Anticommutators of three-fermion operators for the Hubbard model on a tree of eight sites

The number of electrons is free. H is the hopping below for each spin, plus U(n↑ − ½)(n↓ − ½) on each site. Enclose the lowest eigenvalue E₀ for
  (a) the hopping (−c₁†c₂ − 3c₂†c₃ − c₃†c₄ − 2c₄†c₅ − 3c₅†c₆ − 2c₆†c₇ − 2c₆†c₈ + h.c.), with U = 32
  (b) the hopping (−3c₁†c₂ − 3c₂†c₃ − c₃†c₄ − 3c₄†c₅ − 2c₅†c₆ − 2c₆†c₇ − 2c₆†c₈ + h.c.), with U = 8, 8, 8, 8, 8, 8, 24, 24 site by site
  (c) the hopping (−2c₁†c₂ − c₂†c₃ − c₃†c₄ − 3c₄†c₅ − c₅†c₆ − 3c₆†c₇ − 3c₆†c₈ + h.c.), with U = 32
  (d) the hopping (−4c₁†c₂ − 3c₂†c₃ − 2c₃†c₄ − 2c₄†c₅ − 3c₅†c₆ − 3c₆†c₇ − 3c₆†c₈ + h.c.), with U = 16, 16, 32, 16, 16, 32, 16, 16 site by site

Bounds are rounded outwards (lower ones down, upper ones up). Percentages come from the rounded numbers as printed.

(a) For the annihilator χ of one site and spin, let ζ = 2n − 1 for the opposite spin there. Let η be (U/8)ζχ plus each neighbour's annihilator times a share of that bond's hopping. Then η†η + ηη† is the number r², the sum of the squared coefficients. With A = rχ + η and B = rχ − η, A†A + BB† = 2r(r + K), where K is the site's shares of the bonds plus half its interaction. So K ≥ −r. Take
  at c₁, η = 4ζc₁ − (1/2)c₂, r² = 16 + 1/4 = 65/4
  at c₂, η = 4ζc₂ − (1/2)c₁ − (3/2)c₃, r² = 16 + 1/4 + 9/4 = 37/2
  at c₃, η = 4ζc₃ − (3/2)c₂ − (1/2)c₄, r² = 16 + 9/4 + 1/4 = 37/2
  at c₄, η = 4ζc₄ − (1/2)c₃ − c₅, r² = 16 + 1/4 + 1 = 69/4
  at c₅, η = 4ζc₅ − c₄ − (3/2)c₆, r² = 16 + 1 + 9/4 = 77/4
  at c₆, η = 4ζc₆ − (3/2)c₅ − c₇ − c₈, r² = 16 + 9/4 + 1 + 1 = 81/4
  at c₇, η = 4ζc₇ − c₆, r² = 16 + 1 = 17
  at c₈, η = 4ζc₈ − c₆, r² = 16 + 1 = 17
Each bond's two shares add up to its hopping, so H is the sum of the K over sites and spins, and E₀ ≥ −2(√65/2 + √74/2 + √74/2 + √69/2 + √77/2 + 9/2 + √17 + √17) = −9 − 4√17 − √65 − √69 − 2√74 − √77 ≥ −67.8410.

For an upper bound, use a product of dimers, between which hopping has mean 0. A dimer with hopping t and repulsions U and U′ has the ground-state energy −√(4t² + (U + U′)²/16), and a lone electron has −U/4. Take the dimers 2–3 and 5–6, and one electron on each remaining site. Then E₀ ≤ −√(36 + 256) − √(36 + 256) − 8 − 8 − 8 − 8 = −32 − 4√73 ≤ −66.1760.

Hence −67.8410 ≤ E₀ ≤ −66.1760, a gap of 77% of the trial energy's depth below the level of separate atoms (at −64).

(b) Take
  at c₁, η = ζc₁ − c₂, r² = 1 + 1 = 2
  at c₂, η = ζc₂ − 2c₁ − 2c₃, r² = 1 + 4 + 4 = 9
  at c₃, η = ζc₃ − c₂ − (1/2)c₄, r² = 1 + 1 + 1/4 = 9/4
  at c₄, η = ζc₄ − (1/2)c₃ − (3/2)c₅, r² = 1 + 1/4 + 9/4 = 7/2
  at c₅, η = ζc₅ − (3/2)c₄ − c₆, r² = 1 + 9/4 + 1 = 17/4
  at c₆, η = ζc₆ − c₅ − (1/2)c₇ − (1/2)c₈, r² = 1 + 1 + 1/4 + 1/4 = 5/2
  at c₇, η = 3ζc₇ − (3/2)c₆, r² = 9 + 9/4 = 45/4
  at c₈, η = 3ζc₈ − (3/2)c₆, r² = 9 + 9/4 = 45/4
So E₀ ≥ −2(√2 + 3 + 3/2 + √14/2 + √17/2 + √10/2 + 3√5/2 + 3√5/2) = −9 − 2√2 − 6√5 − √10 − √14 − √17 ≥ −36.2719.

Take the dimers 1–2, 4–5 and 6–7, and one electron on each remaining site. Then E₀ ≤ −√(36 + 16) − √(36 + 16) − √(16 + 64) − 2 − 6 = −8 − 4√5 − 4√13 ≤ −31.3664.

Hence −36.2719 ≤ E₀ ≤ −31.3664, a gap of 67% of the trial energy's depth below the level of separate atoms (at −24).

(c) Take
  at c₁, η = 4ζc₁ − c₂, r² = 16 + 1 = 17
  at c₂, η = 4ζc₂ − c₁ − (1/2)c₃, r² = 16 + 1 + 1/4 = 69/4
  at c₃, η = 4ζc₃ − (1/2)c₂ − (1/2)c₄, r² = 16 + 1/4 + 1/4 = 33/2
  at c₄, η = 4ζc₄ − (1/2)c₃ − (3/2)c₅, r² = 16 + 1/4 + 9/4 = 37/2
  at c₅, η = 4ζc₅ − (3/2)c₄ − (1/2)c₆, r² = 16 + 9/4 + 1/4 = 37/2
  at c₆, η = 4ζc₆ − (1/2)c₅ − (3/2)c₇ − (3/2)c₈, r² = 16 + 1/4 + 9/4 + 9/4 = 83/4
  at c₇, η = 4ζc₇ − (3/2)c₆, r² = 16 + 9/4 = 73/4
  at c₈, η = 4ζc₈ − (3/2)c₆, r² = 16 + 9/4 = 73/4
So E₀ ≥ −2(√17 + √69/2 + √66/2 + √74/2 + √74/2 + √83/2 + √73/2 + √73/2) = −2√17 − √66 − √69 − 2√73 − 2√74 − √83 ≥ −68.0800.

Take the dimers 1–2, 4–5 and 6–8, and one electron on each remaining site. Then E₀ ≤ −√(16 + 256) − √(36 + 256) − √(36 + 256) − 8 − 8 = −16 − 4√17 − 4√73 ≤ −66.6684.

Hence −68.0800 ≤ E₀ ≤ −66.6684, a gap of 53% of the trial energy's depth below the level of separate atoms (at −64).

(d) Take
  at c₁, η = 2ζc₁ − 2c₂, r² = 4 + 4 = 8
  at c₂, η = 2ζc₂ − 2c₁ − c₃, r² = 4 + 4 + 1 = 9
  at c₃, η = 4ζc₃ − 2c₂ − (3/2)c₄, r² = 16 + 4 + 9/4 = 89/4
  at c₄, η = 2ζc₄ − (1/2)c₃ − c₅, r² = 4 + 1/4 + 1 = 21/4
  at c₅, η = 2ζc₅ − c₄ − c₆, r² = 4 + 1 + 1 = 6
  at c₆, η = 4ζc₆ − 2c₅ − 2c₇ − 2c₈, r² = 16 + 4 + 4 + 4 = 28
  at c₇, η = 2ζc₇ − c₆, r² = 4 + 1 = 5
  at c₈, η = 2ζc₈ − c₆, r² = 4 + 1 = 5
So E₀ ≥ −2(2√2 + 3 + √89/2 + √21/2 + √6 + 2√7 + √5 + √5) ≥ −50.0997.

Take the dimers 1–2, 4–5 and 6–8, and one electron on each remaining site. Then E₀ ≤ −√(64 + 64) − √(16 + 64) − √(36 + 144) − 8 − 4 = −12 − 8√2 − 10√5 ≤ −45.6743.

Hence −50.0997 ≤ E₀ ≤ −45.6743, a gap of 78% of the trial energy's depth below the level of separate atoms (at −40).